Anticommutation bounds for the Kitaev model on a trivalent cage of 3 triangles, 3 pentagons and 3 hexagons

With Pauli matrices X, Y, Z on 14 sites, H is the sum of
−XᵢXⱼ on i–j = 1–6, 2–3, 4–5, 7–8, 9–10, 11–12, 13–14
−YᵢYⱼ on i–j = 1–2, 3–4, 5–6, 7–14, 8–9, 10–11, 12–13
−ZᵢZⱼ on i–j = 1–3, 2–9, 4–11, 5–13, 6–7, 8–14, 10–12
Bound its lowest eigenvalue E₀.

Bounds are rounded outwards (lower ones down, upper ones up). Percentages come from the printed bounds.

The 21 terms alone give E₀ ≥ −21×1 = −21. If strings P anticommute in pairs, (Σ cP)² = Σ c². Split H into such groups, and add up their minima:
  −X₁X₆ − Y₅Y₆ − Z₆Z₇ ≥ −√3
  −X₂X₃ − Y₁Y₂ − Z₁Z₃ ≥ −√3
  −X₄X₅ − Y₃Y₄ − Z₄Z₁₁ ≥ −√3
  −X₇X₈ − Y₇Y₁₄ − Z₈Z₁₄ ≥ −√3
  −X₉X₁₀ − Y₈Y₉ − Z₂Z₉ ≥ −√3
  −X₁₁X₁₂ − Y₁₀Y₁₁ − Z₁₀Z₁₂ ≥ −√3
  −X₁₃X₁₄ − Y₁₂Y₁₃ − Z₅Z₁₃ ≥ −√3
So E₀ ≥ −7×√3 ≥ −12.125.

From above, take a stabilizer state with X₁X₆ = X₂X₃ = X₄X₅ = X₇X₈ = X₉X₁₀ = X₁₁X₁₂ = X₁₃X₁₄ = +1. The other 14 terms average 0, as each anticommutes with one of these (Y₁Y₂ with X₁X₆, Y₃Y₄ with X₂X₃, Y₅Y₆ with X₁X₆, Y₇Y₁₄ with X₇X₈, Y₈Y₉ with X₇X₈, Y₁₀Y₁₁ with X₉X₁₀, Y₁₂Y₁₃ with X₁₁X₁₂, Z₁Z₃ with X₁X₆, …). So E₀ ≤ −7×1 = −7.

A Lanczos vector on 16,384 states certifies E₀ ≤ −10.71487. Relative to that upper bound, the groups are 13% off and the stabilizer state 35%. A moment bound minimizes ⟨H⟩ requiring only ⟨O†O⟩ ≥ 0, for O in the span of 1 and:
  the 42 single Paulis (21 moments after symmetry): no gain over −21
  the 21 terms, knowing only which anticommute (Lovász): E₀ ≥ −12.125, 13% off
  the terms, with their true products (189 moments): E₀ ≥ −12.125, 13% off
  + all strings on a site or bond (300 moments): E₀ ≥ −12.125, 13% off
  + products of touching terms (858 moments, 0.4 s): E₀ ≥ −11.142, 4.0% off
  + products of any two terms (3608 moments, 14 s): E₀ ≥ −10.963, 2.3% off

Uncertified means of each type of term:
term | Lovász | last relaxation | a ground state
XX | 0.577 | 0.522 | 0.530
YY | 0.577 | 0.522 | 0.541
ZZ | 0.577 | 0.522 | 0.459